Extinction rate of branching run-and-tumble particles

Each site of an infinite chain is empty (0) or holds a particle (moving right, R, or left, L). Strings of adjacent sites change as follows:
R → 0 and L → 0 at rate 1 each
R0 → 0R and 0L → L0 at rate 0.5 each
R → L and L → R at rate 0.25 each
R0 → RR and 0L → LL at rate 0.5 each
Bound the gap α above the empty state: the supremum of the rates at which the mean particle number decays exponentially from every finite start.

Bounds are rounded outwards (lower ones down, upper ones up). Percentages come from the printed bounds.

Let [w] count the occurrences of a pattern w, with * for any site, and let a prime denote the expected rate of change. Empty sites can be eliminated, as in [R0] = [R] − [RL] − [RR]. Then
[L]′ = −0.75[L] + 0.25[R] − 0.5[LL] − 0.5[RL]
[R]′ = 0.25[L] − 0.75[R] − 0.5[RL] − 0.5[RR]
[LL]′ = 0.5[L] − 3.5[LL] + 0.25[LR] − 0.25[RL] + [L*L] − 0.5[LLL] − [LRL] + 0.5[RLL]
[RL]′ = 0.25[LL] − 2.5[RL] + 0.25[RR] + 2[R*L] − 2[RLL] − 2[RRL]
[RR]′ = 0.5[R] + 0.25[LR] − 0.25[RL] − 3.5[RR] + [R*R] − [RLR] + 0.5[RRL] − 0.5[RRR]

Lower bounds. These equations need not close. It is enough to find a combination F, at least a multiple of the particle number, with F′ ≤ −γF in every finite configuration; then α ≥ γ.
- F = [L] + [R] has F′ = −0.5[L] − 0.5[R] − 0.5[LL] − [RL] − 0.5[RR]. On the configurations R, L, RR, RL, LR, LL, −F′/F is 0.50, 0.50, 0.75, 1.00, 0.50, 0.75. In general −F′ − 0.5F = 0.5[RR] + [RL] + 0.5[LL] ≥ 0, so α ≥ 0.5.
- F = 5[L] + 5[R] − [LL] − 2[RL] − [RR] = 4[R] + 4[L] + [0L] + [R0] has F′ = −3[L] − 3[R] + 0.5[LL] − 0.5[LR] + 0.5[RL] + 0.5[RR] − [L*L] + 0.5[LLL] + [LRL] − 4[R*L] − [R*R] + 3.5[RLL] + [RLR] + 3.5[RRL] + 0.5[RRR]. On the configurations R, L, RR, RL, LR, LL, −F′/F is 0.60, 0.60, 0.61, 0.69, 0.65, 0.61. In general −F′ − 0.6F = 0.1[RR] + 0.7[RL] + 0.5[LR] + 0.1[LL] + [R0R] + 4[R0L] + 0.5[RRR] + 0.5[RRL] + 0.5[RLL] + [L0L] + 0.5[LLL] ≥ 0, so α ≥ 0.6.

Upper bounds. Ending the process once its particles span more than 2 sites only speeds the decay. The shapes R, L, RR, RL, LR, LL then have the generator G = [[−1.75,0.25,0.5,0,0,0], [0.25,−1.75,0,0,0,0.5], [2,0,−3.5,0.25,0.25,0], [1,1,0.25,−2.5,0,0.25], [1,1,0.25,0,−4.5,0.25], [0,2,0,0.25,0.25,−3.5]]. The vector f = (5, 5, 5, 8, 3, 5) has −Gf = (5, 5, 4.75, 7.5, 1, 4.75) ≤ 1.00f, so α ≤ 1.00. Widths 1, 2, 3, 5, 7 with f optimized give 1.50, 0.985, 0.794, 0.675, 0.644 (the last in 2 s).

An F with F′ ≥ −γF likewise gives α ≤ γ. Linear programs over the patterns up to each length, verified in integers, give:
length | α ≥ | α ≤ | seconds
1 | 0.500 | 1.00 | 0.2
2 | 0.608 | 0.827 | 0.2
3 | 0.623 | 0.742 | 0.3
4 | 0.625 | 0.696 | 0.7
5 | 0.626 | 0.669 | 8

So 0.626 ≤ α ≤ 0.644, a width of 2.8% of the upper bound. Counts of single sites reach 78% of the upper bound.